Four spins coupled to one boson mode

X and Z are Pauli matrices, a string is a product of them, and a annihilates a boson. Enclose the lowest eigenvalue E₀ of
  (a) H = −2Z₂Z₃ + Z₂Z₄ − X₁ − 3X₂ − 3X₃ − 3X₄ + a†a + (a + a†)(2Z₁ + Z₂ + Z₃ + Z₄)
  (b) H = −2Z₂Z₃ − Z₂Z₄ − 4X₁ − 4X₂ − X₃ − X₄ + 4a†a + (a + a†)(2Z₁ + Z₂ + Z₃ + Z₄)
  (c) H = −Z₂Z₃ − Z₂Z₄ − X₁ − 2X₂ − 3X₃ − 2X₄ + 4a†a + (a + a†)(Z₁ + 2Z₂ + 2Z₃ + 2Z₄)

Bounds are rounded outwards (lower ones down, upper ones up). Percentages come from the rounded numbers as printed.

(a) A mode of frequency ω that couples to a spin operator Q has ωa†a + (a + a†)Q = ω(a + Q/ω)†(a + Q/ω) − Q²/ω. The first term is nonnegative, and is dropped. Here Q²/ω is
  (2Z₁ + Z₂ + Z₃ + Z₄)²/1 = 7 + 4Z₁Z₂ + 4Z₁Z₃ + 4Z₁Z₄ + 2Z₂Z₃ + 2Z₂Z₄ + 2Z₃Z₄, for a
so H ≥ −7 + K, with K = −4Z₂Z₃ − Z₂Z₄ − X₁ − 3X₂ − 3X₃ − 3X₄ − 4Z₁Z₂ − 4Z₁Z₃ − 4Z₁Z₄ − 2Z₃Z₄. On any set of mutually anticommuting strings P, Σ⟨P⟩² ≤ 1, because the operator Σ⟨P⟩P has the mean Σ⟨P⟩² and squares to that same number. These inequalities can be added with weights. The weighted sets
  2 × {X₁, Z₁Z₂}
  2 × {X₂, Z₁Z₂}
  4 × {X₃, Z₁Z₃}
  4 × {Z₂Z₃, X₂}
  4 × {X₄, Z₁Z₄}
  1 × {Z₂Z₄, X₄}
  1 × {X₃, Z₃Z₄}
  1 × {X₄, Z₃Z₄}
add up to 4⟨Z₂Z₃⟩² + ⟨Z₂Z₄⟩² + 2⟨X₁⟩² + 6⟨X₂⟩² + 5⟨X₃⟩² + 6⟨X₄⟩² + 4⟨Z₁Z₂⟩² + 4⟨Z₁Z₃⟩² + 4⟨Z₁Z₄⟩² + 2⟨Z₃Z₄⟩² ≤ 19. By Cauchy–Schwarz, with each squared coupling divided by its coefficient in that sum,
  ⟨K⟩² ≤ 19·(16/4 + 1 + 1/2 + 9/6 + 9/5 + 9/6 + 16/4 + 16/4 + 16/4 + 4/2) = 4617/10,
so E₀ ≥ −28.4873.

For an upper bound, give the spins (⟨Z⟩, ⟨X⟩) = (1, 0), (0.96, 0.28), (0.96, 0.28), (0.96, 0.28), so that ⟨Q⟩ is 4.88 for a. A coherent state with a = −⟨Q⟩/ω adds −⟨Q⟩²/ω, and ⟨H⟩ = −2·0.96·0.96 + 0.96·0.96 − 3·0.28 − 3·0.28 − 3·0.28 − 23.8144 = −27.256.

Hence −28.4873 ≤ E₀ ≤ −27.256, a gap of 4.5% of the trial energy's depth below the mean over all spin states with no bosons (at 0). Numerically (uncertified) E₀ ≈ −27.3103, so the lower bound has 96% of the slack.

(b) Here Q²/ω is
  (2Z₁ + Z₂ + Z₃ + Z₄)²/4 = 7/4 + Z₁Z₂ + Z₁Z₃ + Z₁Z₄ + (1/2)Z₂Z₃ + (1/2)Z₂Z₄ + (1/2)Z₃Z₄, for a
so H ≥ −7/4 + K, with K = −(5/2)Z₂Z₃ − (3/2)Z₂Z₄ − 4X₁ − 4X₂ − X₃ − X₄ − Z₁Z₂ − Z₁Z₃ − Z₁Z₄ − (1/2)Z₃Z₄. The weighted sets
  4 × {X₁, Z₁Z₂}
  4 × {X₁, Z₁Z₃}
  9 × {Z₂Z₃, X₂}
  1 × {Z₂Z₃, X₃}
  4 × {X₁, Z₁Z₄}
  3 × {Z₂Z₄, X₂}
  3 × {Z₂Z₄, X₄}
  2 × {X₃, Z₃Z₄}
add up to 10⟨Z₂Z₃⟩² + 6⟨Z₂Z₄⟩² + 12⟨X₁⟩² + 12⟨X₂⟩² + 3⟨X₃⟩² + 3⟨X₄⟩² + 4⟨Z₁Z₂⟩² + 4⟨Z₁Z₃⟩² + 4⟨Z₁Z₄⟩² + 2⟨Z₃Z₄⟩² ≤ 30. By Cauchy–Schwarz,
  ⟨K⟩² ≤ 30·((25/4)/10 + (9/4)/6 + 16/12 + 16/12 + 1/3 + 1/3 + 1/4 + 1/4 + 1/4 + (1/4)/2) = 625/4,
so E₀ ≥ −57/4 = −14.25.

For an upper bound, give the spins (⟨Z⟩, ⟨X⟩) = (0.8, 0.6), (0.8, 0.6), (0.96, 0.28), (0.96, 0.28), so that ⟨Q⟩ is 4.32 for a. Then ⟨H⟩ = −2·0.8·0.96 − 0.8·0.96 − 4·0.6 − 4·0.6 − 0.28 − 0.28 − 0.25·18.6624 = −12.3296.

Hence −14.25 ≤ E₀ ≤ −12.3296, a gap of 16% of the trial energy's depth below the mean over all spin states with no bosons (at 0). Numerically E₀ ≈ −12.7146, so the lower bound has 80% of the slack.

(c) Here Q²/ω is
  (Z₁ + 2Z₂ + 2Z₃ + 2Z₄)²/4 = 13/4 + Z₁Z₂ + Z₁Z₃ + Z₁Z₄ + 2Z₂Z₃ + 2Z₂Z₄ + 2Z₃Z₄, for a
so H ≥ −13/4 + K, with K = −3Z₂Z₃ − 3Z₂Z₄ − X₁ − 2X₂ − 3X₃ − 2X₄ − Z₁Z₂ − Z₁Z₃ − Z₁Z₄ − 2Z₃Z₄. The weighted sets
  2 × {X₁, Z₁Z₂}
  1 × {X₁, Z₁Z₃}
  1 × {X₃, Z₁Z₃}
  3 × {Z₂Z₃, X₂}
  3 × {Z₂Z₃, X₃}
  2 × {X₄, Z₁Z₄}
  2 × {Z₂Z₄, X₂}
  4 × {Z₂Z₄, X₄}
  4 × {X₃, Z₃Z₄}
add up to 6⟨Z₂Z₃⟩² + 6⟨Z₂Z₄⟩² + 3⟨X₁⟩² + 5⟨X₂⟩² + 8⟨X₃⟩² + 6⟨X₄⟩² + 2⟨Z₁Z₂⟩² + 2⟨Z₁Z₃⟩² + 2⟨Z₁Z₄⟩² + 4⟨Z₃Z₄⟩² ≤ 22. By Cauchy–Schwarz,
  ⟨K⟩² ≤ 22·(9/6 + 9/6 + 1/3 + 4/5 + 9/8 + 4/6 + 1/2 + 1/2 + 1/2 + 4/4) = 3707/20,
so E₀ ≥ −16.8644.

For an upper bound, give the spins (⟨Z⟩, ⟨X⟩) = (−0.96, 0.28), (−0.96, 0.28), (−0.96, 0.28), (−0.96, 0.28), so that ⟨Q⟩ is −6.72 for a. Then ⟨H⟩ = −(−0.96)·(−0.96) − (−0.96)·(−0.96) − 0.28 − 2·0.28 − 3·0.28 − 2·0.28 − 0.25·45.1584 = −15.3728.

Hence −16.8644 ≤ E₀ ≤ −15.3728, a gap of 9.7% of the trial energy's depth below the mean over all spin states with no bosons (at 0). Numerically E₀ ≈ −15.4921, so the lower bound has 92% of the slack.